Weighted clusters for the SU(4) Heisenberg model on a partly bond-decorated rutile net, J = (1, 0.5, 0.8)

SU(4) spins, each with four colours, sit on the infinite rutile net with an extra site on each bond of one kind. Its 3D cell has ten sites (A1, A2, B1 to B4, C1 to C4), and C2(−1,1,0) is C2 shifted by (−1,1,0) cells. Each cell's 16 bonds form three symmetry classes:
class 1, J₁ = 1: A1–C3, A1–C4, A2–C1, A2–C2 (making three-site paths)
class 2, J₂ = 0.5: B1–C1, B2–C2(−1,1,0), B3–C4(1,0,0), B4–C3(0,−1,0) (making dimers)
class 3, J₃ = 0.8: A1–B1, A1–B1(0,0,−1), A1–B2, A1–B2(0,0,−1), A2–B3, A2–B3(0,0,1), A2–B4, A2–B4(0,0,1) (original bonds, making one-dimensional strands)
H = Σ J Pᵢⱼ counts each bond once. Pᵢⱼ swaps two sites' colours. Bound the ground-state energy per site, e.

Bounds are rounded outwards (lower ones down, upper ones up). Gaps and percentages come from the printed numbers.

Let p₁, p₂, p₃ be the means of ⟨P⟩ over each class. Then e = 0.4 p₁ + 0.2 p₂ + 0.64 p₃. The contents of Young diagrams with at most four rows show p₁ ≥ −1 on a bond, p₂ ≥ −1 on a bond and 2p₁ + 4p₃ ≥ −3 on a six-arm star (A1, B1, B2, C3, C4, B1(0,0,−1), B2(0,0,−1)). Multiplying by 0.08, 0.2 and 0.16 and summing gives e ≥ −0.7600.

Any state bounds e from above. These repeat a unit along the given cell vectors, perhaps with commuting or disjoint gates on top, so that interval arithmetic can evaluate them on the infinite lattice.
optimized unit | repeated by | e ≤
ten unentangled spins | (1,0,0) (0,1,0) (0,0,1) | 10⁻⁶
one 8-site, one 7-site and one 5-site cluster | (1,0,0) (0,1,0) (0,0,2) | −0.4878
one 8-site, one 7-site and one 5-site cluster joined by eight 2-site gates | (1,0,0) (0,1,0) (0,0,2) | −0.5309

For Anderson's cluster bound, spread one cell's total couplings, 4 for p₁, 2 for p₂ and 6.4 for p₃, over the matching terms in a cluster, to make an operator W. Averaged over its symmetry copies, ⟨W⟩ = 10e in the ground state, so e ≥ λ/10 for its lowest eigenvalue λ. The weights can be tuned, and other terms added with weights that cancel over equivalent places, since neither changes that average. These are four of 20 clusters tried with tuned weights, each the best trade-off of bound and simplicity in its size range, except II, picked as a weaker contrast:
I, a class-3 bond with five of its seven neighbours: A1, B1, C1, B2, C3, C4, B2(0,0,−1)
II, B1 with its three neighbours and three further sites: B1, C1, A2, A1, A1(0,0,1), B2(0,0,1), B2(0,0,−1)
III, A1 with its six neighbours and two further sites: A1, C3, C4, B3(−1,0,0), B4(0,1,0), B1, B2, B1(0,0,−1), B2(0,0,−1)
IV, A1 with its six neighbours and three further sites: A1, C3, C4, B3(−1,0,0), B1, B2, B1(0,0,−1), B2(0,0,−1), A1(0,0,1), A1(0,0,−1)

The table has certified lower bounds on e, with the number of free weights in brackets. The gap is from a row's best bound to the best trial state's energy, relative to 0.8409, that state's depth below the infinite-temperature energy 0.31.
cluster | sites | bonds by class | equal weights | tuned weights | added pair terms | added three-site terms | gap | seconds
I | 7 | 2+1+3 | −0.8177 | −0.7888 (2) | −0.7805 (4) | −0.7798 (8) | 30% | 0.5
II | 7 | 1+1+4 | −1.0261 | −1.0010 (1) | none free | none free | 56% | 0.4
III | 9 | 2+2+4 | −0.6871 | none free | none free | not run | 19% | 0.2
IV | 10 | 2+1+8 | −0.8830 | −0.6849 (2) | −0.6825 (4) | not run | 18% | 4
On IV, tuned weights close 56% of the gap from −0.8830 and added pair terms 0.68%.

Number the sites of IV from 1 to 10. Each row's terms share its weight evenly.
for | terms | equal weight | mean in a ground state of that W | tuned weight
p₁ | 1–2 | 2 | −0.943 | 1.47
p₁ | 1–3 | 2 | −0.855 | 2.53
p₂ | 3–4 | 2 | −0.974 | 2
p₃ | 1–5, 1–6, 1–7, 1–8 | 3.2 | −0.052 | 6.17
p₃ | 5–9, 6–9, 7–10, 8–10 | 3.2 | −0.974 | 0.23
Equal weights let p₃ be −0.974 on 5–9 but −0.052 on the equivalent 1–5. Tuning gives these two terms the weights 0.058 and 1.5, and both means become −0.535 in a mixture of the tuned W's lowest states. For the Young diagrams [4,3,2,1], [3,3,2,2], [3,3,3,1], [4,4,1,1], [4,2,2,2], W's lowest levels are −6.8483, −6.8440, −6.8330, −6.8316, −6.8200, and no other sector goes below the least of them. With these rounded weights, interval Cholesky factorization proves W ≥ −6.8484, so e ≥ −0.6849.

That optimum still tells apart operators that the lattice makes equivalent. Added terms equalize the set below, the best of up to four tried, using one of the two further free weights.
added terms | mean beforehand | weight
P on 2–5, 2–6, 2–7, 2–8 | 0.041 | −0.22
P on 3–5, 3–6, 3–7, 3–8 | 0.264 | 0.22
The five earlier weights are now 1.71, 2.29, 2, 6.14, 0.26. With this rounding, W ≥ −6.8250, so e ≥ −0.6825, a gain of 0.0024.

So −0.6825 ≤ e ≤ −0.5309, which is 0.5309 to 0.6825 below the unentangled state's 0.
uncertified mean | optimum of cluster IV | best trial state | difference × coefficient in e
p₁ | −0.3772 | −0.9174 | −0.2161
p₂ | −0.9309 | −0.3199 | 0.1222
p₃ | −0.5396 | −0.1563 | 0.2453
The last column adds up to 0.1514, which differs from cluster IV's gap of 0.1516 owing to rounding.

Retuning cluster I, without added terms, at other values of J₃ gives these bounds, beside its uncertified means:
J₃ | e ≥ | p₁ | p₂ | p₃
0.2 | −0.6318 | −0.99 | −0.97 | −0.26
0.4 | −0.6781 | −0.97 | −0.95 | −0.31
0.6 | −0.7310 | −0.95 | −0.93 | −0.35
1 | −0.8644 | −0.24 | −0.76 | −0.77
1.2 | −0.9923 | −0.15 | −0.69 | −0.83
1.6 | −1.2687 | −0.04 | −0.54 | −0.89
Used as a trial state at another J₃, the original ground state has energy e + (0.8 p₃)(J₃ − 0.8), which can't be below that row's bound. Since e ≤ −0.5309, J₃ = 0.2 gives p₃ ≤ (−0.6318 + 0.5309)/(−0.48) ≤ 0.211.